Building Bazley's bound for ¹A′, ³A′ and ³A″ in LiH₂³⁺ (triangle with sides R and 3R/2 at 60°, R = 1.25 bohr)

Two electrons move in the continuum around fixed nuclei: Li is a distance R from H(1) and H(2) is 3R/2 from it, at an angle of 60°, where R = 1.25. In atomic units Ĥ = h₁ + h₂ + 1/r₁₂, with h = −∇²/2 − 3/r_Li − 1/r_H(1) − 1/r_H(2). Energies omit the nuclear repulsion, 3/1.25 + 3/1.6536 + 1/1.875 ≈ 4.748. The point group is Cs, with Li at (−0.32, 0.31, 0), H(1) at (−0.32, −0.94, 0) and H(2) at (1.30, 0, 0). In each of the sectors ¹A′ (totally symmetric), ³A′ and ³A″ (transforming like z), the levels are E₀ ≤ E₁ ≤ …, with each multiplet counted once. Which configurations carry the lower bound on E₀?

Bounds are rounded outwards (lower ones down, upper ones up). Gaps and percentages come from the printed numbers.

The states of h below −0.58 are counted by the eigenvalues above 1 of its Birman–Schwinger kernel. Expanding that in 1950 Sturmians, with a bound on the rest, shows that eigenvalue number 31 is at most 0.958, so there are only 30: 20×a′ + 10×a″. Gaussian orbitals |i⟩ approximate those, and 11×a′ + 4×a″ more, marked °, allow for correlation. Bounds on their residuals prove h ≥ Σ eᵢ|i⟩⟨i| − 0.58(1 − P), where P projects on all 45. These are the main ones used below, with their radius about the centre of charge, their mean inverse distance from each kind of centre (which shows where they sit) and their e:

orbital | √⟨r²⟩ | ⟨1/r_Li⟩ | ⟨1/r_H(1)⟩ | ⟨1/r_H(2)⟩ | e
1a′ | 0.710 | 2.98 | 0.83 | 0.62 | −5.926
2a′ | 1.31 | 0.95 | 1.18 | 0.84 | −2.891
3a′ | 1.44 | 0.81 | 0.87 | 0.95 | −2.600
1a″ | 1.52 | 0.86 | 0.66 | 0.55 | −2.252
4a′ | 2.0 | 0.85 | 0.52 | 0.43 | −2.002
5a′ | 2.1 | 0.64 | 0.57 | 0.75 | −1.549
6a′ | 2.4 | 0.53 | 0.57 | 0.54 | −1.412
2a″ | 2.4 | 0.51 | 0.45 | 0.52 | −1.320
7a′ | 2.4 | 0.53 | 0.54 | 0.47 | −1.319
8a′ | 2.8 | 0.47 | 0.47 | 0.42 | −1.272
4a″ | 3.3 | 0.43 | 0.37 | 0.33 | −1.120
10a′ | 3.9 | 0.42 | 0.31 | 0.27 | −1.019
10a″ | 5.7 | 0.26 | 0.23 | 0.21 | −0.666
20a′ | 6.4 | 0.25 | 0.20 | 0.18 | −0.618
11a″° | 3.3 | 0.72 | 0.47 | 0.42 | −0.269
24a′° | 3.3 | 0.77 | 0.61 | 0.58 | −0.233
14a″° | 1.3 | 1.75 | 0.76 | 0.64 | 0.986
31a′° | 1.2 | 3.75 | 0.78 | 0.59 | 3.346

Without repulsion a configuration has its bare energy, the sum of its e. A state with an electron outside P is only known to lie above −5.926 − 0.58 = −6.506, a ceiling on every bound from these orbitals. Bazley's projection restores part of the repulsion: by Cauchy–Schwarz, 1/r₁₂ is at least the operator that is (Q r₁₂ Q)⁻¹ on a set Q of configurations and 0 elsewhere, so that replacement lowers every level. A bound is set either by an eigenvalue of the matrix inside Q or by something left outside. Q starts from the lowest configuration. Each later step adds the lowest one outside if that holds the bound down, and otherwise the one that gains most at that step. The first few give a certificate: with their bare energies D on a diagonal and a rounded matrix M ≥ Q r₁₂ Q, completing squares in D + M⁻¹ − x leaves as many negative ones as there are eigenvalues below x. That is done with the exact M⁻¹ and shown rounded, without terms under 0.0005, and rounding M and x can leave it a little below the table's row for the same configurations. The conclusions use each table's last row, and not these short certificates.

¹A′ has 31·32/2 (a′⊗a′) + 14·15/2 (a″⊗a″) = 601 configurations. From above, 256 correlated Gaussians give −10.1418, which leaves 1.7102 to recover from bare (1a′)².

added to Q | its bare energy | bound set by | E₀ ≥ | recovered
(1a′)² | −5.926 − 5.926 = −11.852 | Q's matrix | −10.491 | 79.6%
1a′ 4a′ | −5.926 − 2.002 = −7.928 | Q's matrix | −10.464 | 81.2%
1a′ 2a′ | −5.926 − 2.891 = −8.817 | Q's matrix | −10.440 | 82.6%
1a′ 31a′° | −5.926 + 3.346 = −2.580 | Q's matrix | −10.418 | 83.8%
1a′ 24a′° | −5.926 − 0.233 = −6.159 | Q's matrix | −10.410 | 84.3%
1a′ 10a′ | −5.926 − 1.019 = −6.945 | Q's matrix | −10.399 | 85.0%
1a′ 20a′ | −5.926 − 0.618 = −6.544 | Q's matrix | −10.391 | 85.4%
all 601 |  | Q's matrix | −10.253 | 93.5%

For the first three, with x = −10.441:

rows of M | rows of M⁻¹, to four decimals | diagonal of D + M⁻¹ − x
0.735  −0.173  −0.170 | 1.4279  0.1326  0.1561 | 0.0169
−0.173  1.700  0.138 | 0.1326  0.6052  −0.0424 | 3.1182
−0.170  0.138  1.438 | 0.1561  −0.0424  0.7179 | 2.3419

The quadratic form is about 3.118(v₂ + 0.043v₁ − 0.014v₃)² + 2.341(v₃ + 0.067v₁)² + 0.0006v₁². Outside Q nothing is below 1a′ 3a′ at −8.526, so E₀ ≥ −10.441, against the table's −10.440.

³A′ has 31·30/2 (a′⊗a′) + 14·13/2 (a″⊗a″) = 556 configurations. From above, 256 correlated Gaussians give −8.1024, which leaves 0.7146 to recover from bare 1a′ 2a′.

added to Q | its bare energy | bound set by | E₀ ≥ | recovered
1a′ 2a′ | −5.926 − 2.891 = −8.817 | 1a′ 3a′ | −8.526 | 40.7%
1a′ 3a′ | −5.926 − 2.600 = −8.526 | Q's matrix | −8.175 | 89.8%
1a′ 6a′ | −5.926 − 1.412 = −7.338 | Q's matrix | −8.169 | 90.7%
2a′ 4a′ | −2.891 − 2.002 = −4.893 | Q's matrix | −8.165 | 91.2%
1a′ 8a′ | −5.926 − 1.272 = −7.198 | Q's matrix | −8.161 | 91.8%
1a′ 7a′ | −5.926 − 1.319 = −7.245 | Q's matrix | −8.158 | 92.2%
1a′ 5a′ | −5.926 − 1.549 = −7.475 | Q's matrix | −8.156 | 92.5%
all 556 |  | Q's matrix | −8.114 | 98.4%

For the first three, with x = −8.17:

rows of M | rows of M⁻¹, to four decimals | diagonal of D + M⁻¹ − x
1.555  −0.065  −0.236 | 0.6538  0.0279  0.0632 | 0.0068
−0.065  1.590  −0.029 | 0.0279  0.6303  0.0101 | 0.2743
−0.236  −0.029  2.455 | 0.0632  0.0101  0.4135 | 1.2455

The quadratic form is about 1.246(v₃ + 0.051v₁ + 0.008v₂)² + 0.274(v₂ + 0.100v₁)² + 0.0009v₁². Outside Q nothing is below 1a′ 4a′ at −7.928, so E₀ ≥ −8.17, against the table's −8.169.

³A″ has 31·14 (a′⊗a″) = 434 configurations. From above, 256 correlated Gaussians give −7.4630, which leaves 0.7150 to recover from bare 1a′ 1a″.

added to Q | its bare energy | bound set by | E₀ ≥ | recovered
1a′ 1a″ | −5.926 − 2.252 = −8.178 | Q's matrix | −7.537 | 89.7%
1a′ 4a″ | −5.926 − 1.120 = −7.046 | Q's matrix | −7.524 | 91.5%
1a″ 4a′ | −2.252 − 2.002 = −4.254 | Q's matrix | −7.520 | 92.0%
1a′ 11a″° | −5.926 − 0.269 = −6.195 | Q's matrix | −7.516 | 92.6%
1a′ 10a″ | −5.926 − 0.666 = −6.592 | Q's matrix | −7.511 | 93.3%
1a′ 14a″° | −5.926 + 0.986 = −4.940 | Q's matrix | −7.507 | 93.8%
1a′ 2a″ | −5.926 − 1.320 = −7.246 | Q's matrix | −7.504 | 94.3%
all 434 |  | Q's matrix | −7.474 | 98.5%

For the first three, with x = −7.521:

rows of M | rows of M⁻¹, to four decimals | diagonal of D + M⁻¹ − x
1.559  −0.389  −0.170 | 0.6673  0.0834  0.0465 | 0.0103
−0.389  3.093  0.032 | 0.0834  0.3338  0.0015 | 0.8088
−0.170  0.032  2.384 | 0.0465  0.0015  0.4228 | 3.6898

The quadratic form is about 3.690(v₃ + 0.013v₁)² + 0.809(v₂ + 0.103v₁)² + 0.0011v₁². Outside Q nothing is below 1a′ 2a″ at −7.246, so E₀ ≥ −7.521, against the table's −7.520.

Taking out of the full Q every configuration with an orbital of one symmetry lowers the bounds by:

orbitals | ¹A′ | ³A′ | ³A″
a′ | 1.599 (to bare (1a′)²) | 0.703 (to bare 1a′ 2a′) | 0.704 (to bare 1a′ 1a″)
a″ | 0.023 | 0.003 | 0.704 (to bare 1a′ 1a″)

The full bounds took 26 s. In the vector that attains each (uncertified), the slack comes from the projected repulsion and from replacing h by e. Those two parts reach from the unrounded bound up to that vector's own true energy, and so need not add up to the gap to the Gaussians' upper bound. That gap is also given relative to the ionization energy (the ion's ground energy, from a separate trial function, less this level's upper bound: −5.923 + 10.141 = 4.218 for ¹A′, −5.923 + 8.102 = 2.179 for ³A′, −5.923 + 7.463 = 1.540 for ³A″).

sector | leading weights | true − projected repulsion | ⟨h₁ + h₂⟩ − bare | gap
¹A′ | (1a′)² 0.977, 1a′ 2a′ 0.010, 1a′ 4a′ 0.0059 | 1.6162 − 1.5023 = 0.1139 | 0.0109 | 0.1112 (2.6%)
³A′ | 1a′ 2a′ 0.971, 1a′ 3a′ 0.011, 1a′ 6a′ 0.0043 | 0.6759 − 0.6702 = 0.0057 | 0.0086 | 0.0116 (0.53%)
³A″ | 1a′ 1a″ 0.961, 1a′ 4a″ 0.021, 1a′ 2a″ 0.0098 | 0.6618 − 0.6553 = 0.0065 | 0.0062 | 0.0110 (0.71%)